The dipole moment μ_z of pyrimidinium from energy bounds alone

Pyrimidinium, C₄H₅N₂⁺, is the planar ring NH–CH–N–CH–CH–CH, numbered 1 to 6 in that order. The ring atoms lie on a circle in the yz plane, with z pointing from its centre to N1 and numbers increasing from +z towards +y, and outside bonds are radial. It has N1–C2 = 1.35, C2–N3 = 1.31, N3–C4 = 1.34, C4–C5 = 1.41, C5–C6 = 1.39, C6–N1 = 1.35, N–H = 1.01 and C–H = 1.09 Å. Ĥ is the Coulomb Hamiltonian of 6 π electrons (36 more are frozen) in 6 orbitals: π₁² π₂² π₃² of Hartree–Fock (RHF) in cc-pVDZ, and the 3 virtual π combinations closest to the STO-3G space. Its rounded integrals define a finite-basis problem, not the continuum one. Energies are in mEh, with totals counted from E(RHF) = −263.070 Eh. The Fock levels are π₁ −823 (46% on N1), π₂ −659 (41% on N3), π₃ −588 (43% on C5), π₄ −62 (39% on C4), π₅ −4 (32% on C2) and π₆ 200 (25% on C4). Percentages are uncertified weights of orbitals on atoms and, below, of vectors in excitations i → a of the RHF determinant (only the largest are listed).

ψ is the lowest of 175 ¹A′ states (in Cs), and A is the dipole moment μ_z, Σqz over all charges q, about the centre of nuclear charge (in D). Operators are projected on these states. Enclose ⟨A⟩ in ψ from the concavity of the lowest energy of Ĥ + λA, using a sharp floor under the second level and these trial states, found anew at each λ in fixed orbitals: configuration interaction truncated by excitation rank. Bounds are rounded outwards. Widths are taken from the printed bounds; other table entries, intermediate steps and diagnostics use unrounded values.

As exceptions, the worked example's bounds on ⟨A⟩, its δ, each λ* and ratios quoted in the text come from the printed numbers. The Ritz bound U is rounded up, and Temple's L down.

Shell by shell, RHF gives 5.086 (frozen electrons) − 2×3.116 (π₁) + 2×1.135 (π₂) + 2×0.913 (π₃) ≈ 2.95. A's spectrum lies between A₋ = −19.8 and A₊ = 32.2. With ψ as a trial state, the lowest ¹A′ level of Ĥ + λ(A − 2.9) obeys E₀(λ) ≤ E₀(0) + λ(⟨A⟩ − 2.9). So ⟨A⟩ is enclosed by a Ritz bound U ≥ E₀(0) and Temple's L = E − σ²/(β − E) ≤ E₀(±λ), where E and σ are a trial state's mean energy and spread. β is the second level (at λ = 0, 54% π₃ → π₄) rounded down, and is proved by an untimed Cholesky factorization after lifting the lowest state. λ is in mEh per D.

CISDT (120 functions) has U = −62.4. At λ = 20, L = −87.11 − 50.336²/(185 + 87.11) ≈ −96.5, so ⟨A⟩ ≥ 2.9 + (−96.5 + 62.4)/20 ≈ 1.1. At λ = −20, L = −94.08 − 65.999²/(138 + 94.08) ≈ −112.9, so ⟨A⟩ ≤ 2.9 + (−62.4 + 112.9)/20 ≈ 5.5.
λ | E | σ | β | L | ⟨A⟩
−100 | −763.3 | 58.4 | −537 | −778.4 | ≤ 10.1
−50 | −235.9 | 46.9 | 9 | −244.9 | ≤ 6.6
−20 | −94.1 | 66.0 | 138 | −112.9 | ≤ 5.5
−10 | −71.8 | 66.9 | 163 | −90.9 | ≤ 5.8
−5 | −65.4 | 66.0 | 173 | −83.8 | ≤ 7.2
0 | −62.5 | 64.2 | 180 | −79.5 | –
5 | −63.0 | 61.6 | 185 | −78.4 | ≥ −0.3
10 | −67.2 | 58.3 | 188 | −80.6 | ≥ 1.0
20 | −87.1 | 50.3 | 185 | −96.5 | ≥ 1.1
50 | −242.9 | 35.1 | 11 | −247.8 | ≥ −0.9
100 | −790.3 | 44.6 | −457 | −796.3 | ≥ −4.5

Summed over excited states, the uncertified curvature −E₀″(0) is χ = 2×1.50²/331 (40% π₂ → π₄) + 2×2.33²/373 (25% π₂ → π₄) + 2×2.15²/404 (30% π₁ → π₄) + 2×3.29²/421 (42% π₃ → π₅) + … ≈ 0.137. If the uncertainty δ = U − L(0) = 17.1 and χ stayed constant, ±λ would give a width of 2δ/λ + χλ, which is least, 4.3, at λ* = √(34.2/0.137) ≈ 16. Of the actual 4.4, rounding aside, about 66% comes from curvature, 28% from the errors of L and the rest from the error of U.

For each trial space, trying round λ in a range set by λ*, the excitation gap and A's spread, and with the width in units of 0.241, the distance from RHF's 2.948 to the uncertified true 3.189:
trial | dimension | ms each | δ | λ* | best λ tried | lower | upper | width
RHF | 1 | <0.1 | 300 | 66 | ±20 | −17 | 29 | 190
CISD | 55 | 0.2 | 23 | 18 | ±20 | 0.5 | 6.3 | 24
CISDT | 120 | 0.3 | 17 | 16 | ±20 | 1.1 | 5.5 | 18
CISDTQ | 165 | 0.6 | 0.35 | 2.3 | ±2 | 2.89 | 3.52 | 2.6
CISDTQ5 | 174 | 0.7 | 0.24 | 1.9 | ±2 | 2.93 | 3.46 | 2.2

From CISDT to CISDTQ5, δ shrinks 71-fold and the width 8.3-fold. Every interval contains the RHF value, 2.948, so the direction of the correlation shift is not decided. ⟨A⟩ is positive, as CISD is the first to prove. Of the uncertified shift, 0.241, changes of occupation (chiefly π₂ −0.065, π₃ −0.076, π₄ +0.066, π₅ +0.075 and π₆ +0.032) supply 0.041. The other 0.200 is off-diagonal, A_pq times the density matrix, with its largest terms from π₂–π₄ (2×2.77×0.0589 ≈ 0.33), π₃–π₅ (2×2.89×(−0.0369) ≈ −0.21) and π₃–π₄ (2×1.67×0.0221 ≈ 0.074).